Lowest level of a polyomino of 17 squares with free, attractive and repulsive walls

· · · · A ·
· · · · B ·
· · · C D E
· F G H I J
K L M N O ·
· · P Q · ·

In the union of these 17 unit squares, a particle has the energy ∫|∇ψ|² + ∮αψ², so that ∂ψ/∂n + αψ = 0 on the boundary. Here α = 1 along the bottom of O and the right of AB; α = −1 along the bottom of PQ, the left of AB and the right of EJ; and α = 0 (free, or Neumann) on every other wall. Bound the lowest eigenvalue λ, in the continuum, and decide its sign. Also bound s = ∫ψ² over the walls with α = −1, for the normalized ground state.

Bounds are rounded outwards (lower ones down, upper ones up). Gaps and the bounds on s come from the printed numbers.

A constant ψ gives λ ≤ (1×3 − 1×6)/17 = −3/17. Along a straight run of squares, the energy per unit probability is at least the lowest level of an interval with the same length and end coefficients.

direction | runs | length | α at the ends | level ≥
along x | A, B | 1 | −1, 1 | −1
along x | CDE | 3 | −1, 0 | −1.010
along x | FGHIJ | 5 | −1, 0 | −1.001
along x | KLMNO | 5 | 0, 0 | 0
along x | PQ | 2 | 0, 0 | 0
along y | ABDIO | 5 | 0, 1 | 0.069
along y | CHNQ | 4 | −1, 0 | −1.002
along y | EJ, FL | 2 | 0, 0 | 0
along y | GMP | 3 | −1, 0 | −1.010
along y | K | 1 | 0, 0 | 0

No square's two runs are cheaper than C's, so slicing gives λ ≥ −2.012.

From above, try a piecewise bilinear ψ with these corner values:

 ·  ·  ·  ·  7  3  ·
 ·  ·  ·  ·  7  2  ·
 ·  ·  ·  2  4  5 19
 ·  1  1  2  3  7 19
 1  1  1  2  2  5 19
 1  1  3  4  3  1  ·
 ·  · 12 11 12  ·  ·

Summed over A to Q, ∫|∇ψ|² = (124 + 60 + 16 + 48 + 1024 + 0 + 6 + 4 + 88 + 1024 + 0 + 16 + 30 + 16 + 40 + 388 + 388)/6 = 1636/3 and ∫ψ² = (874 + 750 + 280 + 834 + 6136 + 36 + 84 + 184 + 694 + 6136 + 36 + 88 + 240 + 280 + 286 + 2218 + 2218)/36 = 10687/18. The integral of ψ² is 3200/3 where α = −1 and 71/3 where α = 1. So λ ≤ −8958/10687 ≤ −0.8382.

Hersch's method gives each shared edge its own number p, and adds p∫ψ² over that edge to the energy on one side and −p∫ψ² on the other, which changes nothing in total. Each square then separates into intervals with these Robin coefficients at their ends (α at walls), and λ is at least the lowest square's level. The table gives each interval's two coefficients and its ground state, with rounded constants and coordinates measured within the square, and adds up the exact levels, each rounded down.

square | x ends: ground state | y ends: ground state | level ≥
A | (−1, 1): exp(−x) | (0.02, 0): cos(0.141(1−y)) | −1.000 + 0.019 = −0.981
B | (−1, 1): exp(−x) | (0.05, −0.02): cos(0.169y − 0.29) | −1.000 + 0.028 = −0.972
C | (0, −0.89): cosh(1.11x) | (0.27, 0): cos(0.497(1−y)) | −1.228 + 0.247 = −0.981
D | (0.89, −0.97): cosh(0.984x + 1.5) | (0.05, −0.05): exp(0.05y) | −0.968 − 0.003 = −0.971
E | (0.97, −1): cosh(1.00x + 2.0) | (0.03, 0): cos(0.172(1−y)) | −1.010 + 0.029 = −0.981
F | (0, −0.42): cosh(0.697x) | (−0.42, 0): cosh(0.697(1−y)) | −0.486 − 0.486 = −0.972
G | (0.42, −0.52): cosh(0.574x + 0.93) | (−0.53, 0): cosh(0.799(1−y)) | −0.330 − 0.639 = −0.969
H | (0.52, −0.67): cosh(0.724x + 0.90) | (−0.16, −0.27): cosh(0.670y − 0.24) | −0.524 − 0.450 = −0.974
I | (0.67, −1.2): cosh(1.26x + 0.59) | (0.88, −0.05): cos(0.781y − 0.84) | −1.589 + 0.609 = −0.980
J | (1.2, −1): sinh(0.970x + 1.1) | (0, −0.03): cosh(0.174y) | −0.941 − 0.031 = −0.972
K | (0, −0.74): cosh(0.982x) | (0, 0): 1 | −0.964
L | (0.74, −1.11): cosh(1.16x + 0.76) | (0, 0.42): cos(0.606y) | −1.344 + 0.367 = −0.977
M | (1.11, −0.13): cos(0.789x − 0.95) | (−1.18, 0.53): cosh(1.26(1−y) + 0.45) | 0.623 − 1.588 = −0.965
N | (0.13, 0.22): cos(0.582x − 0.22) | (−0.98, 0.16): cosh(1.14(1−y) + 0.14) | 0.338 − 1.307 = −0.969
O | (−0.22, 0): cosh(0.487(1−x)) | (1, −0.88): sinh(0.856y + 1.3) | −0.238 − 0.733 = −0.971
P | (0, −0.03): cosh(0.174x) | (−1, 1.18): sinh(0.973(1−y) + 1.2) | −0.031 − 0.947 = −0.978
Q | (0.03, 0): cos(0.172(1−x)) | (−1, 0.98): cosh(1.00(1−y) + 2.2) | 0.029 − 1.007 = −0.978

Hence λ ≥ −0.981, set by A, C and E. Subdividing tightens this. Each row below uses the optimal p on its grid for the lower bound, and Rayleigh–Ritz with piecewise biquadratic functions for the upper one. The best trial state's kinetic energy is 1.04. Graded parts grow as 1:3:5:… from both ends.

parts per side | numbers p | functions | lower | upper | gap/kinetic energy | time
1 | 22 | 93 | −0.976 | −0.927 | 4.7% | 10 ms
2 equal | 112 | 321 | −0.952 | −0.933 | 1.8% | 30 ms
4 graded | 496 | 1185 | −0.9418 | −0.9365 | 0.51% | 60 ms
8 graded | 2080 | 4545 | −0.9384 | −0.9369 | 0.14% | 0.2 s
16 graded | 8512 | 17793 | −0.93744 | −0.93707 | 0.036% | 0.7 s

The attraction pulls λ below zero, which the constant trial state is the first to prove.

If α = −1 is changed to β, the old ground state shows that the new level is at most −0.93707 + (β + 1)s.

β | lower | upper | hence
−1.5 | −2.2046 | −2.2040 | s ≤ 2.54
−1.1 | −1.1501 | −1.1494 | s ≤ 2.14
−0.9 | −0.74632 | −0.74572 | s ≥ 1.90
−0.5 | −0.19726 | −0.19691 | s ≥ 1.47

The best biquadratic trial state has s = 2.02, with 68.7% along the right of EJ, 23.2% along the bottom of PQ and 8.1% along the left of AB.